How low can the lattice energy of rigid-ion ThTiO₄ be, over all crystal structures?

Ions are modelled as classical hard spheres with central point charges: Th⁴⁺ of radius 1.05 Å, Ti⁴⁺ of radius 0.6 Å and O²⁻ of radius 1.4 Å. Two ions that don't overlap have the energy Z_i Z_j/r, with r in Å, so the unit is e²/(4πε₀ Å), about 14.4 eV. The radii only define a model, which needn't reproduce a real compound. Bound E₀, the infimum of the Ewald energy per formula unit over all periodic arrangements with the composition ThTiO₄, at any density and with any cell.

Bounds are rounded outwards (lower ones down, upper ones up), and the separate crystals' energies up. Gaps come from the printed bounds, as does the final percentage saved, which is rounded up.

Onsager spreads each charge over its ion's surface. By Newton's theorem no pair energy changes, and the total with the self-energies Z²/(2R) is a nonnegative field energy. So E₀ ≥ −(16/1.05 + 16/0.6 + 16/1.4)/2 ≈ −(15.2381 + 26.6667 + 11.4286)/2 ≥ −26.67. Shells of like sign may overlap, since that only lowers their repulsion. So the cations' shells can grow by δ if the anions' shrink by δ. The best δ solves 16/(1.05 + δ)² + 16/(0.6 + δ)² = 16/(1.4 − δ)², and δ = 0.5 gives E₀ ≥ −(16/1.55 + 16/1.1 + 16/0.9)/2 ≈ −(10.3226 + 14.5455 + 17.7778)/2 ≥ −21.33.

The contact distances are Th–Th 2.1, Th–Ti 1.65, Th–O 2.45, Ti–Ti 1.2, Ti–O 2, O–O 2.8, and the radius ratios are 0.75 and 0.43. Each structure type (or its antitype) below has its free parameters tuned within a range and is shrunk until ions touch. Only the nearest shells are listed.
type | O around Th | O around Ti | touching, to 0.5% | volume (Å³) | E, at most
zircon (c/a = 0.95) | 4 at 2.46, 4 at 2.62 | 4 at 2.00, 4 at 4.06 | Th–O, Ti–O, O–O | 107 | −16.750
TlAlF₄ (c/a = 1.7) | 8 at 3.16, 8 at 3.95 | 6 at 2.00, 16 at 4.47 | Ti–O, O–O | 109 | −15.821
The first is I4₁/amd (origin choice 1) with a = 7.650 and c/a = 0.954, Th at (0, 0, 0), Ti at (0, 0, 1/2), O at (0, 0.183, 0.304). Separate crystals, ThO₂ (fluorite type, −8.2265) + TiO₂ (rutile type, −9.5309), give −17.757, which is lower.
The zircon type lies 4.58 above the better smearing bound. No shells overlap in it, so all of that is field energy.

More generally, replace each pair energy by a smooth h_ij(r) that is no larger beyond contact. If the matrix of Fourier transforms ĥ_ij(k) is positive semidefinite, the sum of h over all pairs and self-pairs is a sum of squares over k, so E₀ ≥ −[h_ThTh(0) + h_TiTi(0) + 4h_OO(0)]/2. A semidefinite program takes h_ij as a Gaussian-smoothed pair energy plus a polynomial in r² times a Gaussian, and interval arithmetic verifies it. Its dual is the relaxed optimum, a set of neighbour shells (uncertified, and counted only above 0.02 neighbours) that no crystal need have. Gaps are relative to the best lattice energy found.
method | O touching Th | O touching Ti | h_ThTh(0), h_TiTi(0), h_OO(0) | lower bound | gap | seconds (per Gaussian width)
ionic radii | – | – | 15.238, 26.667, 2.857 | −26.67 | 50% | –
shifted radii | – | – | 10.323, 14.545, 4.444 | −21.33 | 20% | –
degree 3 | 7.55 | 9.26 | 8.159, 10.647, 4.749 | −18.91 | 6.5% | 0.8
degree 7 | 7.06 | 8.21 | 8.2352, 10.7761, 4.4423 | −18.391 | 3.6% | 1.4
degree 15 | 7.21 | 7.96 | 8.2499, 10.7879, 4.4145 | −18.348 | 3.3% | 2.2
degree 23 | 7.22 | 7.95 | 8.250, 10.788, 4.414 | −18.347 | 3.3% | 3.8
So −18.347 ≤ E₀ ≤ −17.757.

nearest shells | relaxed optimum | zircon type
Th around Th | 2.38 at 4.16, 14.9 at 6.40 | 4 at 4.24, 8 at 6.53
Ti around Th | 8.48 at 3.72, 6.91 at 5.94 | 2 at 3.65, 4 at 4.24
O around Th | 7.22 at 2.45, 12.4 at 4.11 | 4 at 2.46, 4 at 2.62
Ti around Ti | 6.92 at 3.28, 0.22 at 3.98 | 4 at 4.24, 8 at 6.53
O around Ti | 7.95 at 2.00, 15.6 at 3.62 | 4 at 2.00, 4 at 4.06
O around O | 11.8 at 2.80, 11.9 at 4.26 | 2 at 2.80–2.81, 4 at 3.34
Without the hard cores between like charges, the bound falls to −19.11, and the optimum has O–O pairs at 2.38.

So forming ThTiO₄ from the separate crystals above can save at most 3.4% of their lattice energy.